From DQG towards DQG+T1+T2, one inequality at a time: H₃SiAlH₂ with Al–Si at 4.9 Å, (6e, 7o)

The model geometry is Cs, with these bond lengths in Å: Al–Si 2.46; Al–H1 1.59; Al–H2 1.59; Si–H3 1.49; Si–H4, Si–H5 1.50. Angles: H3–Si–Al 113°, H4–Si–Al 111°, H1–Al–Si 121°, H2–Al–Si 120°. Dihedrals: H4–Si–Al–H1 −121°, H3–Si–Al–H1 0°, H2–Al–Si–H3 180°. From there Al–Si is set to 4.9 Å, the pieces moving rigidly. H is the Coulomb Hamiltonian of 6 electrons in the 7 natural orbitals of a ¹A′ CASSCF/def2-SVP solution, with 13 inner orbitals (10 a′, 3 a″) kept full. This finite model is defined by its integrals in double precision, and its lower bounds say nothing about the continuum.

Orbitals (Cs labels; main atomic weights; outer means beyond the valence shells):
1 (a′): σ(Si–H3); H3 1s 54%, Si 3p 32%
2 (a′): σ(Al–H2); H2 1s 56%, Al 3p 23%
3 (a′): σ(Al–Si); Si 3p 40%, Al 3p 32%
4 (a′): σ*(Al–Si); Si 3p 37%, Al 3p 31%, Al 3s 16%
5 (a′): σ*(Al–H2, Si–H3); H3 1s 25%, Si 3p 22%, H2 1s 16%
6 (a′): σ*(Al–H2, Si–H3); Al 3p 23%, H2 1s 22%, H3 1s 17%
7 (a″): outer

The determinant Φ with occupations |2220000⟩ lies at −533.3976 hartree. E is H's lowest singlet eigenvalue, in millihartree (mEh) from there, and −E will be called the correlation energy. Starting from the DQG lower bound, how much does each short violated inequality of type T1 or T2 buy?

Energy bounds are rounded outwards (lower ones down, upper ones up). The gaps and percentages that follow come from the printed numbers.

⟨H⟩ is linear in the one- and two-electron density matrices (the moments), so its minimum under conditions that every state obeys is a lower bound, here certified in interval arithmetic. The minimizing moments are called the optimum. With annihilators a, occupations n = a†a and their total N, ⟨B†B⟩ ≥ 0 for any linear combination B of monomials aa (D), a†a† (Q) or a†a (G). For aaa (T1) or a†aa (T2), the three-electron terms cancel in ⟨B†B + BB†⟩ ≥ 0. The moments are spin-invariant, and obey the sum rules ⟨X(N − 6)⟩ = ⟨XS_z⟩ = 0 for X = 1 or a†a.

Full CI (280 ¹A′ functions) gives a state Ψ with the leading weights |2220000⟩ 0.661, |2202000⟩ 0.315, |0220110⟩ 0.0028, |2020110⟩ 0.0026, |0220200⟩ 0.0020, |2020002⟩ 0.0019 and occupations 1.980, 1.974, 1.354, 0.647, 0.019, 0.019, 0.006. Ψ proves E ≤ −115.6328 and is numerically exact, so a lower bound's gap to that is its own slack. DQG gives E ≥ −116.263, a gap of 0.55% of the correlation energy, and DQG+T1+T2 gives E ≥ −115.6345 (0.0015%, in 4.6 s). Each step below finds a few monomials that expose a violation in the last optimum, imposes the condition on all their combinations (a small block of its matrix), and minimizes again. Progress is given as a share of the way from DQG to DQG+T1+T2. Moments are uncertified, and those of the DQG optimum include the occupations 1.979, 1.974, 1.359, 0.642, 0.020, 0.020, 0.006.

Step 1. The optimum violates T1 on orbitals 1 [σ(Si–H3)], 3 [σ(Al–Si)] and 5, 6 [σ*(Al–H2, Si–H3)]. Take B₁ = a₆↓a₃↑a₁↑ and B₂ = a₅↓a₃↑a₁↑ (braces are anticommutators).
rounded mean of | Ψ | DQG
{B₁†, B₁} = n₁↑n₃↑n₆↓ + (1−n₁↑)(1−n₃↑)(1−n₆↓) = 1 − n₁↑ − n₃↑ − n₆↓ + n₁↑n₃↑ + n₁↑n₆↓ + n₃↑n₆↓ | 0.0056 | 0.0035
{B₂†, B₂} = n₁↑n₃↑n₅↓ + (1−n₁↑)(1−n₃↑)(1−n₅↓) | 0.0040 | 0.0011
{B₁†, B₂} = [n₁↑n₃↑ − (1−n₁↑)(1−n₃↑)]a†₆↓a₅↓ = −(1 − n₁↑ − n₃↑)a†₆↓a₅↓ | −0.0046 | −0.0034
In the last column the cross term's size exceeds the Cauchy–Schwarz limit √(0.0035×0.0011) = 0.0020. For B = B₁ + B₂, ⟨B†B + BB†⟩ = 0.0035 + 0.0011 − 2×0.0034 = −0.0022, against 0.0004 in Ψ. Then E ≥ −116.245, up by 0.018, and 2.9% of the way.

Step 2. The optimum violates T2 on orbitals 4 [σ*(Al–Si)] and 5, 6 [σ*(Al–H2, Si–H3)]. Take B₁ = a†₆↓a₅↑a₄↑ and B₂ = a†₄↓a₅↑a₄↑.
rounded mean of | Ψ | after step 1
{B₁†, B₁} = n₄↑n₅↑(1−n₆↓) + (1−n₄↑)(1−n₅↑)n₆↓ = n₆↓ + n₄↑n₅↑ − n₄↑n₆↓ − n₅↑n₆↓ | 0.0047 | 0.0023
{B₂†, B₂} = n₄↑(1−n₄↓)n₅↑ + (1−n₄↑)n₄↓(1−n₅↑) | 0.0009 | 0.0006
{B₁†, B₂} = −[n₄↑n₅↑ − (1−n₄↑)(1−n₅↑)]a†₄↓a₆↓ = (1 − n₄↑ − n₅↑)a†₄↓a₆↓ | 0.0013 | 0.0023
In the last column the cross term's size exceeds the Cauchy–Schwarz limit √(0.0023×0.0006) = 0.0012. For B = B₁ − B₂, ⟨B†B + BB†⟩ = 0.0023 + 0.0006 − 2×0.0023 = −0.0017, against 0.0030 in Ψ. Then E ≥ −116.242, up by 0.003, and 3.3% of the way.

Step 3. The optimum violates T2 on orbitals 2 [σ(Al–H2)], 3 [σ(Al–Si)] and 4 [σ*(Al–Si)]. Take B₁ = a†₂↓a₄↑a₂↑ and B₂ = a†₂↓a₃↑a₂↑.
rounded mean of | Ψ | after step 2
{B₁†, B₁} = n₂↑(1−n₂↓)n₄↑ + (1−n₂↑)n₂↓(1−n₄↑) = n₂↓ − n₂↑n₂↓ + n₂↑n₄↑ − n₂↓n₄↑ | 0.0003 | 0.0002
{B₂†, B₂} = n₂↑(1−n₂↓)n₃↑ + (1−n₂↑)n₂↓(1−n₃↑) | 0.0002 | 0.0000
{B₁†, B₂} = [n₂↑(1−n₂↓) − (1−n₂↑)n₂↓]a†₄↑a₃↑ = (n₂↑ − n₂↓)a†₄↑a₃↑ | 0.0002 | 0.0008
In the last column B₂ has a mean square of about zero, which by Cauchy–Schwarz leaves no room for such a cross term. For B = B₁ − B₂, ⟨B†B + BB†⟩ = 0.0002 + 0.0000 − 2×0.0008 = −0.0014, against 0.0001 in Ψ. Then E ≥ −116.232, up by 0.010, and 4.9% of the way.

Step 4. The optimum violates T2 on orbitals 1 [σ(Si–H3)], 3 [σ(Al–Si)] and 4 [σ*(Al–Si)]. Take B₁ = a†₁↓a₄↓a₃↑ and B₂ = a†₁↓a₄↓a₁↑.
rounded mean of | Ψ | after step 3
{B₁†, B₁} = (1−n₁↓)n₃↑n₄↓ + n₁↓(1−n₃↑)(1−n₄↓) = n₁↓ − n₁↓n₃↑ − n₁↓n₄↓ + n₃↑n₄↓ | 0.0011 | 0.0001
{B₂†, B₂} = n₁↑(1−n₁↓)n₄↓ + (1−n₁↑)n₁↓(1−n₄↓) | 0.0003 | 0.0000
{B₁†, B₂} = [(1−n₁↓)n₄↓ − n₁↓(1−n₄↓)]a†₃↑a₁↑ = −(n₁↓ − n₄↓)a†₃↑a₁↑ | 0.0001 | 0.0005
In the last column B₂ has a mean square of about zero, which by Cauchy–Schwarz leaves no room for such a cross term. For B = B₁ − B₂, ⟨B†B + BB†⟩ = 0.0001 + 0.0000 − 2×0.0005 = −0.0009, against 0.0012 in Ψ. Then E ≥ −116.231, up by 0.001, and 5.1% of the way.

Step 5. The optimum violates T2 on orbitals 2 [σ(Al–H2)] and 3 [σ(Al–Si)]. Take B₁ = a†₃↓a₃↑a₂↑ and B₂ = a†₂↓a₃↑a₂↑.
rounded mean of | Ψ | after step 4
{B₁†, B₁} = n₂↑n₃↑(1−n₃↓) + (1−n₂↑)(1−n₃↑)n₃↓ = n₃↓ + n₂↑n₃↑ − n₂↑n₃↓ − n₃↑n₃↓ | 0.00063 | 0.00040
{B₂†, B₂} = n₂↑(1−n₂↓)n₃↑ + (1−n₂↑)n₂↓(1−n₃↑) | 0.00022 | 0.00004
{B₁†, B₂} = −[n₂↑n₃↑ − (1−n₂↑)(1−n₃↑)]a†₂↓a₃↓ = (1 − n₂↑ − n₃↑)a†₂↓a₃↓ | 0.00000 | 0.00055
In the last column the cross term's size exceeds the Cauchy–Schwarz limit √(0.00040×0.00004) = 0.00013. For B = B₁ − B₂, ⟨B†B + BB†⟩ = 0.00040 + 0.00004 − 2×0.00055 = −0.00066, against 0.00085 in Ψ. Then E ≥ −116.228, up by 0.003, and 5.6% of the way.

Step 6. The optimum violates T1 on orbitals 3 [σ(Al–Si)], 4 [σ*(Al–Si)] and 6 [σ*(Al–H2, Si–H3)]. For B = a₆↑a₄↑a₃↑, {B†, B} = n₃↑n₄↑n₆↑ + (1−n₃↑)(1−n₄↑)(1−n₆↑) = 1 − n₃↑ − n₄↑ − n₆↑ + n₃↑n₄↑ + n₃↑n₆↑ + n₄↑n₆↑ has the mean 0.0003 in Ψ, but −0.0003 in that optimum. Then E ≥ −116.228, with no visible gain.

Step 7. The optimum violates T1 on orbitals 1 [σ(Si–H3)], 3 [σ(Al–Si)], 4 [σ*(Al–Si)] and 5 [σ*(Al–H2, Si–H3)]. Take B₁ = a₅↑a₃↑a₁↑ and B₂ = a₄↑a₃↑a₁↑.
rounded mean of | Ψ | after step 6
{B₁†, B₁} = n₁↑n₃↑n₅↑ + (1−n₁↑)(1−n₃↑)(1−n₅↑) = 1 − n₁↑ − n₃↑ − n₅↑ + n₁↑n₃↑ + n₁↑n₅↑ + n₃↑n₅↑ | 0.00378 | 0.00286
{B₂†, B₂} = n₁↑n₃↑n₄↑ + (1−n₁↑)(1−n₃↑)(1−n₄↑) | 0.00101 | 0.00141
{B₁†, B₂} = [n₁↑n₃↑ − (1−n₁↑)(1−n₃↑)]a†₅↑a₄↑ = −(1 − n₁↑ − n₃↑)a†₅↑a₄↑ | −0.00139 | −0.00240
In the last column the cross term's size exceeds the Cauchy–Schwarz limit √(0.00286×0.00141) = 0.00201. For B = B₁ + B₂, ⟨B†B + BB†⟩ = 0.00286 + 0.00141 − 2×0.00240 = −0.00053, against 0.00201 in Ψ. Then E ≥ −116.227, up by 0.001, and 5.7% of the way.

Step 8. The optimum violates T1 on orbitals 1 [σ(Si–H3)], 2 [σ(Al–H2)] and 5, 6 [σ*(Al–H2, Si–H3)]. Take B₁ = a₆↑a₂↓a₁↑ and B₂ = a₅↑a₂↓a₁↑.
rounded mean of | Ψ | after step 7
{B₁†, B₁} = n₁↑n₂↓n₆↑ + (1−n₁↑)(1−n₂↓)(1−n₆↑) = 1 − n₁↑ − n₂↓ − n₆↑ + n₁↑n₂↓ + n₁↑n₆↑ + n₂↓n₆↑ | 0.00039 | 0.00018
{B₂†, B₂} = n₁↑n₂↓n₅↑ + (1−n₁↑)(1−n₂↓)(1−n₅↑) | 0.00032 | 0.00005
{B₁†, B₂} = [n₁↑n₂↓ − (1−n₁↑)(1−n₂↓)]a†₆↑a₅↑ = −(1 − n₁↑ − n₂↓)a†₆↑a₅↑ | −0.00011 | 0.00039
In the last column the cross term's size exceeds the Cauchy–Schwarz limit √(0.00018×0.00005) = 0.00009. For B = B₁ − B₂, ⟨B†B + BB†⟩ = 0.00018 + 0.00005 − 2×0.00039 = −0.00055, against 0.00093 in Ψ. Then E ≥ −116.227, with no visible gain.

Some later steps, taken in the same way:
step | type | the block's lowest eigenvalue | E ≥ | of the way | gap over −E
10 | T1 | −0.00055 | −116.222 | 6.5% | 0.51%
15 | T2 | −0.00037 | −116.213 | 8.0% | 0.50%
20 | T1 | −0.00020 | −116.206 | 9.1% | 0.50%
30 | T1 | −0.00012 | −116.199 | 10% | 0.49%
40 | T2 | −0.000048 | −116.195 | 11% | 0.49%

At step 10, withdrawing the block of step 1, 2, 3, 4, 5, 6, 7 or 8 would cost 0.025, under 0.001, 0.010, 0.001, 0.003, under 0.001, under 0.001 or under 0.001 mEh. After step 40, the whole matrices still have an eigenvalue of −0.0019 in T1 and −0.0031 in T2.